Cutting a C₁₂H₁₂ hydrocarbon with one pentagon into fragments: lower bounds in the Hubbard model

The molecule is C₁₂H₁₂, with the SMILES C=CC=CC1=CC(=C)C(=C)C1=C. Its 12 carbons, numbered in that order, have one π orbital each, and the 12 bonds are 1–2–…–8, 9–10, 11–12, 5–11, 7–9 and 9–11. The Hamiltonian is H = −t Σ hᵢⱼ + U Σ nᵢ↑nᵢ↓, where hᵢⱼ = Σσ (c†ᵢσ cⱼσ + h.c.) hops along a bond. Here t = 1 and U = 6, so energies are in units of t.

We bound E₀, the lowest energy of this finite lattice model with 12 π electrons, using interacting pieces of at most six atoms.

Bounds are rounded outwards (lower ones down, upper ones up, after a tiny safety margin that can shift even round values). Gaps and percentages come from the printed numbers.

From above, the best determinant found, which breaks spin symmetry with |n↑ − n↓| up to 0.95, gives −3.590 and a Lanczos vector of spin 0 over 853,776 determinants gives E₀ ≤ −4.954, with a hopping energy of −9.06. For a lower bound, put xᵢ = nᵢ − 1 and qᵢ = xᵢ²/2. Since Σxᵢ = 0, the on-site terms equal 6Σqᵢ, and any multiple μΣxᵢ can be subtracted. If H is cut into pieces, E₀ is at least the sum of their lowest eigenvalues, each taken over all electron numbers N and spins S (Anderson's bound).

Start with the bonds. Each term is shared equally among those of the 12 pieces that contain it. Here μ = 0. Like pieces share a row.

piece | how many | N, S | energy ≥
−h₁₂ + 6q₁ + 3q₂ | 1 | 2, 0 | −0.7604
−h₂₃ + 3(q₂ + q₃) | 2 | 2, 0 | −1.0001
−h₄₅ + 3q₄ + 2q₅ | 3 | 2, 0 | −1.1085
−h₅,₁₁ + 2(q₅ + q₁₁) | 3 | 2, 0 | −1.2361
−h₇₈ + 2q₇ + 6q₈ | 3 | 2, 0 | −0.8285

So E₀ ≥ −0.7604 − 2×1.0001 − 3×1.1085 − 3×1.2361 − 3×0.8285 = −12.2799. The pieces' ground states disagree: ⟨q₇⟩ is 0.073 in {7, 8} but 0.138 in {7, 9} (the trial state has 0.073). Moving a little of a term to the piece where it contributes the higher energy raises the sum.

The next table tunes the shares, then adds a free-electron piece that spans the whole graph (its minimum is −Σ|one-electron levels|), and then lets overlapping pieces trade terms Sᵢ·Sⱼ, xᵢxⱼ and longer hops that cancel in the sum. Each entry has its own tuned μ. A piece that lies inside a larger one is dropped. A linking piece is a bond that those rings miss, with its neighbours if that makes at most six.

pieces | how many | atoms in each | equal | tuned | free piece | trades | gap/hopping energy | seconds
bonds | 12 | 2 | −12.280 | −12.001 | −10.401 | −10.401 | 60% | 0.7
stars (an atom and its neighbours) | 8 | 3–4 | −6.979 | −5.692 | −5.692 | −5.651 | 7.7% | 1.3
connected triples | 16 | 3 | −7.911 | −6.912 | −6.912 | −6.800 | 20% | 3.1
pentagons with linking pieces | 7 | 4–5 | −6.932 | −5.494 | −5.494 | −5.353 | 4.4% | 3.5
connected sets of four | 24 | 4 | −7.716 | −5.600 | −5.600 | −5.415 | 5.1% | 24
bonds with all their neighbours | 8 | 4–6 | −6.654 | −5.358 | −5.358 | −5.194 | 2.6% | 25

For the bonds with all their neighbours, the three steps remove 76%, 0% and 10% of the equal shares' gap.

Here is a whole certificate on the bonds with all their neighbours, with the shares from the column “tuned” rounded. Here μ = 0. Two pieces are left with no terms. A piece's slack is its mean in the trial state less its bound.

piece | copies | N, S | energy ≥ | slack
−(h₁₂ + h₂₃) − 0.45h₃₄ + 6(q₁ + q₂) + 5.35q₃ − 0.35q₄ | 1 | 4, 0 | −1.180 | 0.040
−0.55h₃₄ − 0.9h₄₅ − 0.5h₅₆ − 0.35h₅,₁₁ + 0.65q₃ + 6.3q₄ + 4.35q₅ + 0.95q₆ − 0.05q₁₁ | 1 | 5, 1/2 | −1.056 | 0.154
−0.1h₄₅ − 0.15h₅₆ − 0.35h₅,₁₁ − 0.2h₉,₁₁ − 0.4h₁₁,₁₂ + 0.05q₄ + 1.45q₅ + 0.15q₆ − 0.05q₉ + 2.25q₁₁ + 2.45q₁₂ | 1 | 6, 0 | −0.544 | 0.052
−0.35(h₅₆ + h₇₉) − 0.85h₆₇ − 0.75h₇₈ + 0.1q₅ + 4.8q₆ + 4.35q₇ + 4.65q₈ − 0.05q₉ | 1 | 5, 1/2 | −1.013 | 0.099
−0.3(h₅,₁₁ + h₇₉) − 0.6(h₉,₁₀ + h₉,₁₁ + h₁₁,₁₂) + 0.1q₅ − 0.05q₇ + 3.8q₉ + 3.65q₁₀ + 3.85q₁₁ + 3.55q₁₂ | 1 | 6, 0 | −0.990 | 0.043
−0.15h₆₇ − 0.25h₇₈ − 0.35h₇₉ − 0.4h₉,₁₀ − 0.2h₉,₁₁ + 0.1q₆ + 1.7q₇ + 1.35q₈ + 2.3q₉ + 2.35q₁₀ − 0.05q₁₁ | 1 | 6, 0 | −0.588 | 0.030

So E₀ ≥ −1.180 − 1.056 − 0.544 − 1.013 − 0.990 − 0.588 = −5.371. The slacks add up to 0.418, which is this certificate's gap up to rounding, and 37% of that lies in the piece on {3, 4, 5, 6, 11}. The best entry in the table of all the cuts gives −5.194 ≤ E₀ ≤ −4.954.